Frustrating spins 2 on a trigonal bipyramid without equatorial bonds

All 5 sites have spin s = 2. H = Σ J Sᵢ·Sⱼ over 6 bonds:
J = 3 on 1–4, 2–4, 3–5
J = −1 on 1–5, 2–5
J = x on 3–4
As x rises from 0, bound the first point x* at which the ground state's total spin changes.

Bounds are rounded outwards (lower ones down, upper ones up), and the intercepts and slopes of the states' lines are rounded up. Percentages come from the printed bounds.

Write H = A + xB. For x ≤ 0, Lieb–Mattis applies to the sublattices {1,2,5} and {3,4}, of spins 3×2 = 6 and 2×2 = 4, so S = 2. Let E be the lowest energy with S = 2, and F that of the other 10 sectors. Certified diagonalization (<0.1 s) gives, at x = 0:
S | multiplets | energy ≥ | slope ⟨B⟩ ≤
0 | 16 | −37.626 | 2.166
1 | 45 | −45.317 | 3.028
2 | 65 | −53.085 | 3.246
3 | 70 | −49.740 | 2.117
4 | 64 | −44.436 | 1.243
5 | 51 | −36.891 | 1.226
The 5 sectors left out have energy ≥ −27.640.

Split B into solvable pieces:
  S₃·S₄ ≥ −2×(2 + 1) = −6
So B ≥ −6. By Weyl, F ≥ −49.74 − 6x while E's state at x = 0 gives E ≤ −53.084 + 3.246x, so x* ≥ 3.344/9.246 ≥ 0.361.

E and F are concave, so they lie above their chords and below their states' lines ⟨A⟩ + x⟨B⟩. The spin holds while one of E's lines is under F's chords, and has changed once one of F's lines is under E's chords. A coarse scan first finds the spin changed at x = 2, so start there.
x = 2: E ≥ −48.597 with line −48.648 + 0.027x, and F ≥ −49.674 (S = 3) with line −46.08 − 1.796x.
  −53.084 + 3.246x minus F's chord is −3.344 at 0 and 3.082 at 2, so x* ≥ 2×3.344/6.426 ≥ 1.04.
  −46.08 − 1.796x minus E's chord is 7.005 at 0 and −1.075 at 2, so x* ≤ 2×7.005/8.08 ≤ 1.74.
x = 1.5: E ≥ −49.055 with line −51.557 + 1.669x, and F ≥ −48.958 (S = 3) with line −47.397 − 1.039x.
  [0, 1.5] is safe: at worst, at 1.5, −49.053 < −48.958.
  −51.557 + 1.669x minus F's chord is −0.0955 at 1.5 and 1.455 at 2, so x* ≥ 1.5 + 0.5×0.0955/1.5505 ≥ 1.530.
  −47.397 − 1.039x minus E's chord is 0.0995 at 1.5 and −0.878 at 2, so x* ≤ 1.5 + 0.5×0.0995/0.9775 ≤ 1.551.
x = 1.56: E ≥ −48.9594 with line −51.326 + 1.5172x, and F ≥ −49.0227 (S = 3) with line −47.2435 − 1.1404x.
  −51.326 + 1.5172x minus F's chord is −0.0922 at 1.5 and 0.063532 at 1.56, so x* ≥ 1.5 + 0.06×0.0922/0.155732 ≥ 1.5355.
  −47.2435 − 1.1404x minus E's chord is 0.1009 at 1.5 and −0.063124 at 1.56, so x* ≤ 1.5 + 0.06×0.1009/0.164024 ≤ 1.5370.

So 1.5355 ≤ x* ≤ 1.5370. The width is 0.098% of the lower end, and Weyl's bound reached 24% of that end. To first order in x, S = 3 would cross at (−49.74 + 53.085)/(3.246 − 2.117) ≈ 2.96. Classical spins start to cant near 1.00. Further diagonalization finds a ground state with S = 3 at x = 1.54, 2 and 3; S = 4 at x = 5 and 10.